Excited levels of a cored Dehnen halo, bounded by tangent power laws

In the continuum in three dimensions, H = −½∇² + V(r) (ħ = 1, unit mass), with V(r) = −15(1 + 2r)/(1 + r)². A level (n,ℓ) has n radial nodes and angular momentum ℓ. Bound (0,5), (1,4), (2,2), (3,1), (0,6), (4,0), (0,8), (2,8) and (8,1), with errors relative to each level's binding energy.

Bounds are rounded outwards (lower ones down, upper ones up). Errors and gaps come from the printed numbers.

Here V′ = 30r/(1 + r)³ is positive, and V″ = −30(2r − 1)/(1 + r)⁴. If V is a convex function of h(r), each tangent c + a h lies below V and bounds every level from below, by min–max. Concavity gives upper bounds. Any contact radius t is valid. The tables round the best t, and give the tangent's a and c, the level in the potential a h, and the bound that results. Errors are measured from the middle of the node count's intervals, in the last table.

For h = −1/r, rV″ + 2V′ = 90r/(1 + r)⁴ is positive, so V is convex in h. Then a = 30t³/(1 + t)³ and c = −15(1 + 3t)/(1 + t)³. The Coulomb levels give E ≥ c − 0.5a²/N², with N = n + ℓ + 1. This is best where t³V′ = 30t⁴/(1 + t)³ equals N².
level | N | t | a | c | level of a h | lower | error
(0,5) | 6 | 2.9 | 12.334 | −2.453 | −2.113 | −4.57 | 2.7%
(1,4) | 6 | 2.9 | 12.334 | −2.453 | −2.113 | −4.57 | 8.5%
(2,2) | 5 | 2.4 | 10.552 | −3.129 | −2.227 | −5.36 | 19%
(3,1) | 5 | 2.4 | 10.552 | −3.129 | −2.227 | −5.36 | 28%
(0,6) | 7 | 3.5 | 14.11523 | −1.8930 | −2.0331 | −3.927 | 2.2%
(4,0) | 5 | 2.4 | 10.552 | −3.129 | −2.227 | −5.36 | 39%
(0,8) | 9 | 4.8 | 17.0044 | −1.1839 | −1.7849 | −2.969 | 1.6%
(2,8) | 11 | 6.3 | 19.283 | −0.767 | −1.537 | −2.31 | 6.8%
(8,1) | 10 | 5.5 | 18.175 | −0.956 | −1.652 | −2.61 | 39%

For h = r², rV″ − V′ = −90r²/(1 + r)⁴ is negative, so V is concave in h. Then a = 15/(1 + t)³ and c = −15(1 + 3t + 3t²)/(1 + t)³. The oscillator gives E ≤ c + M√(0.5a), with M = 4n + 2ℓ + 3. This is best where t³V′ = 30t⁴/(1 + t)³ equals 0.25M².
level | M | t | a | c | level of a h | upper | error
(0,5) | 13 | 3.2 | 0.20246 | −8.3657 | 4.1362 | −4.22 | 5.2%
(1,4) | 15 | 3.8 | 0.1356 | −7.558 | 3.906 | −3.65 | 13%
(2,2) | 15 | 3.8 | 0.1356 | −7.558 | 3.906 | −3.65 | 19%
(3,1) | 17 | 4.4 | 0.09526 | −6.885 | 3.710 | −3.17 | 24%
(0,6) | 15 | 3.8 | 0.1356 | −7.558 | 3.906 | −3.65 | 5.0%
(4,0) | 19 | 5.1 | 0.06608 | −6.234 | 3.454 | −2.78 | 28%
(0,8) | 19 | 5.1 | 0.06608 | −6.234 | 3.454 | −2.78 | 4.9%
(2,8) | 27 | 8.5 | 0.017495 | −4.256 | 2.525 | −1.73 | 20%
(8,1) | 37 | 14 | 0.004444 | −2.804 | 1.744 | −1.06 | 44%

A validated node count gives the true levels. They are shown with the gap between the best bounds above, the uncertified mean radius, and the local power 1 + rV″/V′ there:
level | E between | envelope gap | ⟨r⟩ | power
(0,5) | −4.450 and −4.449 | 7.9% | 3.15 | −0.28
(1,4) | −4.211 and −4.210 | 22% | 3.61 | −0.35
(2,2) | −4.523 and −4.522 | 38% | 3.51 | −0.33
(3,1) | −4.184 and −4.183 | 52% | 3.99 | −0.40
(0,6) | −3.84191 and −3.84190 | 7.2% | 3.73 | −0.37
(4,0) | −3.84275 and −3.84274 | 67% | 4.50 | −0.45
(0,8) | −2.9227 and −2.9226 | 6.5% | 5.05 | −0.50
(2,8) | −2.164 and −2.163 | 27% | 7.75 | −0.66
(8,1) | −1.883 and −1.882 | 82% | 10.5 | −0.74

Of the eight steps between these levels in order of energy, the envelopes prove (0,6) < (0,8) and (0,8) < (2,8). Convexity in −1/r itself (Baumgartner–Grosse–Martin) puts (1,4) above (0,5), (3,1) above (2,2) and (4,0) above (3,1), in fact by 0.24, 0.34 and 0.34. Concavity in r² puts (2,2) below (1,4) and (1,4) below (0,6), in fact by 0.31 and 0.37.